The lowest S° level of four bosons on a centre of charge 6, by projecting the repulsion

Four identical spinless bosons of unit mass and charge −1 move around a fixed charge Z = 6. In the continuum and in atomic units, H = Σᵢ(pᵢ²/2 − 6/rᵢ) + Σᵢ<ⱼ 1/rᵢⱼ. The sector S° has L = 0 and odd parity, with multiplets at E₁ ≤ E₂ ≤ …. Enclose E₁.

Bounds and ranges are rounded outwards (lower ends down, upper ends up), with the blocks' levels rounded down. The shares kept and each step's gap come from the printed numbers.

Without repulsion the orbitals lie at −18/n², and S° begins with 1s2p3p4p and 1s2p3d4d at −25.625. So E₁ ≥ −25.625. As Z → ∞ the lowest level becomes 93.3% 1s2p3p4p and 6.7% 1s2p3d4d. The hydrogenic Slater integrals of 1s2p3p4p, in units of Z, are F⁰ = 59/243, G¹ = 112/2187 for 1s2p; F⁰ = 1783/16384, G¹ = 891/65536 for 1s3p; F⁰ = 120149/1953125, G¹ = 270144/48828125 for 1s4p; F⁰ = 36697/390625, F² = 2022/78125, G⁰ = 96768/9765625, G² = 110592/9765625 for 2p3p; F⁰ = 1457/26244, F² = 65/6561, G⁰ = 560/177147, G² = 2128/531441 for 2p4p; F⁰ = 0.04749, F² = 0.01645, G⁰ = 0.004428, G² = 0.005304 for 3p4p.

For a projector P on pair functions, Cauchy–Schwarz gives 1/r₁₂ ≥ P(P r₁₂ P)⁻¹P (Bazley). With a single function this replaces ⟨1/r₁₂⟩ by 1/⟨r₁₂⟩. At Z = 6 the six pairs of 1s2p3p4p S° are:
pair | number | ⟨1/r₁₂⟩ | ⟨r₁₂⟩ | share kept
1s2p P° | 1 | F⁰ + G¹/3 = 1.559 | 0.8514 | 75%
1s3p P° | 1 | F⁰ + G¹/3 = 0.6801 | 2.097 | 70%
1s4p P° | 1 | F⁰ + G¹/3 = 0.3802 | 3.842 | 68%
2p3p Pᵉ | 1 | F⁰ − F²/5 − G⁰ + G²/5 = 0.4867 | 2.298 | 89%
2p4p Pᵉ | 1 | F⁰ − F²/5 − G⁰ + G²/5 = 0.3071 | 3.951 | 82%
3p4p Pᵉ | 1 | F⁰ − F²/5 − G⁰ + G²/5 = 0.2450 | 4.472 | 91%
Summed over pairs, that keeps 2.82 of a repulsion of 3.66. With 1s2p3d4d mixed in, the first-order repulsion is 0.60801Z = 3.65.

Let P cover all pairs from 1s, 2p–4p, 3d–4d, so that a boson outside this set feels no repulsion. Lower all omitted orbitals of each l to the first of them, written for instance ≥4f (Fox). This comparison Hamiltonian splits into blocks. The inner block, with all four in the set, has 26 states, starting at −22.619. The others have infinitely degenerate levels. Here are the lowest few, one for each symmetry of the core, which is named by its largest component:
1s2p P° + ≥4f, ≥4f: −21.266 − 18/16 − 18/16 ≥ −23.516
1s2p3p Pᵉ + ≥5p: −22.316 − 18/25 ≥ −23.036
1s2p3d D° + ≥5d: −22.229 − 18/25 ≥ −22.949
1s + ≥4f, ≥4f, ≥4f: −18.000 − 18/16 − 18/16 − 18/16 ≥ −21.375
The first undercuts −22.619, so E₁ ≥ −23.516.

Next we add hydrogenic shells or compact orbitals r^(l+j) exp(−4.8r), j = 0, 1, …, whose one-boson levels are also replaced by lower bounds. Compact (1,1) means one s and one p in all. At each step E₁ lies above the lesser of the two block columns, and below full CI in the same orbitals, all verified in interval arithmetic. Gaps are relative to 3.158, the best CI energy's rise above −25.625, and times leave out the integrals and the other moves.
step | added | states | inner block's lowest level | lowest other block | CI | gap | seconds | other moves tried, and their gaps
1 | 1s, 2p–4p, 3d–4d | 26 | −22.619 | P° + ≥4f, ≥4f at −23.516 | −22.014 | 48% | 0.2 | –
2 | 5p–6p, 5d–6d, 4f–5f, 5g | 1014 | −22.690 | Pᵉ + ≥7p at −22.669 | −22.406 | 9.0% | 0.8 | –
3 | compact (1,1) | 1412 | −22.586 | Pᵉ + ≥7p at −22.568 | −22.446 | 4.4% | 0.6 | 7p, 7d: 8.8%
4 | compact (2,2,1) | 2664 | −22.514 | Pᵉ + ≥7p at −22.502 | −22.462 | 1.6% | 0.4 | 7p, 7d: 4.3%
5 | compact (3,3,2,1) | 5958 | −22.498 | Pᵉ + ≥7p at −22.487 | −22.465 | 1.0% | 1.1 | 7p, 7d: 1.6%
6 | compact (5,4,3,2) | 12089 | −22.489 | Pᵉ + ≥7p at −22.479 | −22.466 | 0.73% | 2.2 | 7p, 7d: 1.0%
7 | compact (7,6,5,4,3) | 52087 | −22.481 | Pᵉ + ≥7p at −22.472 | −22.467 | 0.44% | 8.3 | 7p, 7d: 0.73%
Step 2 moves the limiting block's ≥4f to ≥6f for two bosons, worth 18(1/16 − 1/36 + 1/16 − 1/36) = 1.25, and the bound, now set by the inner block, gains 0.826. Thus −22.481 ≤ E₁ ≤ −22.467, from step 7.

These diagnostics are uncertified, and use unrounded values. The last CI state's repulsion of 2.67 comes mainly from the pair symmetries below. The fourth column is the share that the projection misses in each step's own CI state. The last is how far the lowest inner level, whichever state that then is, falls if this symmetry's repulsion is dropped.
symmetry | pairs | repulsion | missed at steps 1–7 | fall
P° | 2.87 | 1.91 | 17%, 12%, 4.2%, 2.1%, 1.4%, 1.0%, 0.68% | 2.18
Pᵉ | 2.87 | 0.673 | 9.6%, 0.88%, 0.82%, 0.33%, 0.13%, 0.063%, 0.015% | 0.786
D | 0.13 | 0.0463 | 14%, 1.8%, 1.6%, 0.46%, 0.12%, 0.093%, 0.030% | 0.697
D° | 0.13 | 0.0409 | 9.3%, 1.1%, 1.1%, 0.88%, 0.47%, 0.28%, 0.055% | 0.565
In all 0.013 is missed, 99% of it in P° pairs, against a last gap of 0.014. Traces aside, the CI state (in brackets, the inner block's) has 1.000 (1.000) s, 2.866 (2.874) p and 0.134 (0.127) d bosons, and in unscreened orbitals it includes 39% (40%) 1s2p3p4p, 38% (38%) 1s2p3p5p, 13% (12%) 1s2p4p5p and 2.7% (2.6%) 1s2p3d4d.

Only a core of unnatural parity couples with a free boson to S°. The S° continuum starts at the lowest Pᵉ level of three bosons, which a separate calculation puts in [−22.091, −22.090]. So E₁ is bound by 0.376 to 0.391. With the inner block's next level in place of its lowest, the best step gives only E₂ ≥ −22.472, which proves no gap above E₁.

Beyond first order, Δ = E₁ + (205/288)Z² − 0.60801Z lies in [−0.505, −0.490]. Projection and CI at other charges give:
Z = 4 (1s, 2p–11p, 3d–9d, 4f–6f, 5g–6g, 6h + 9 compact): E₁ in [−9.458, −9.444], Δ in [−0.502, −0.487]
Z = 10 (1s, 2p–6p, 3d–6d, 4f + 25 compact): E₁ in [−65.626, −65.591], Δ in [−0.526, −0.490]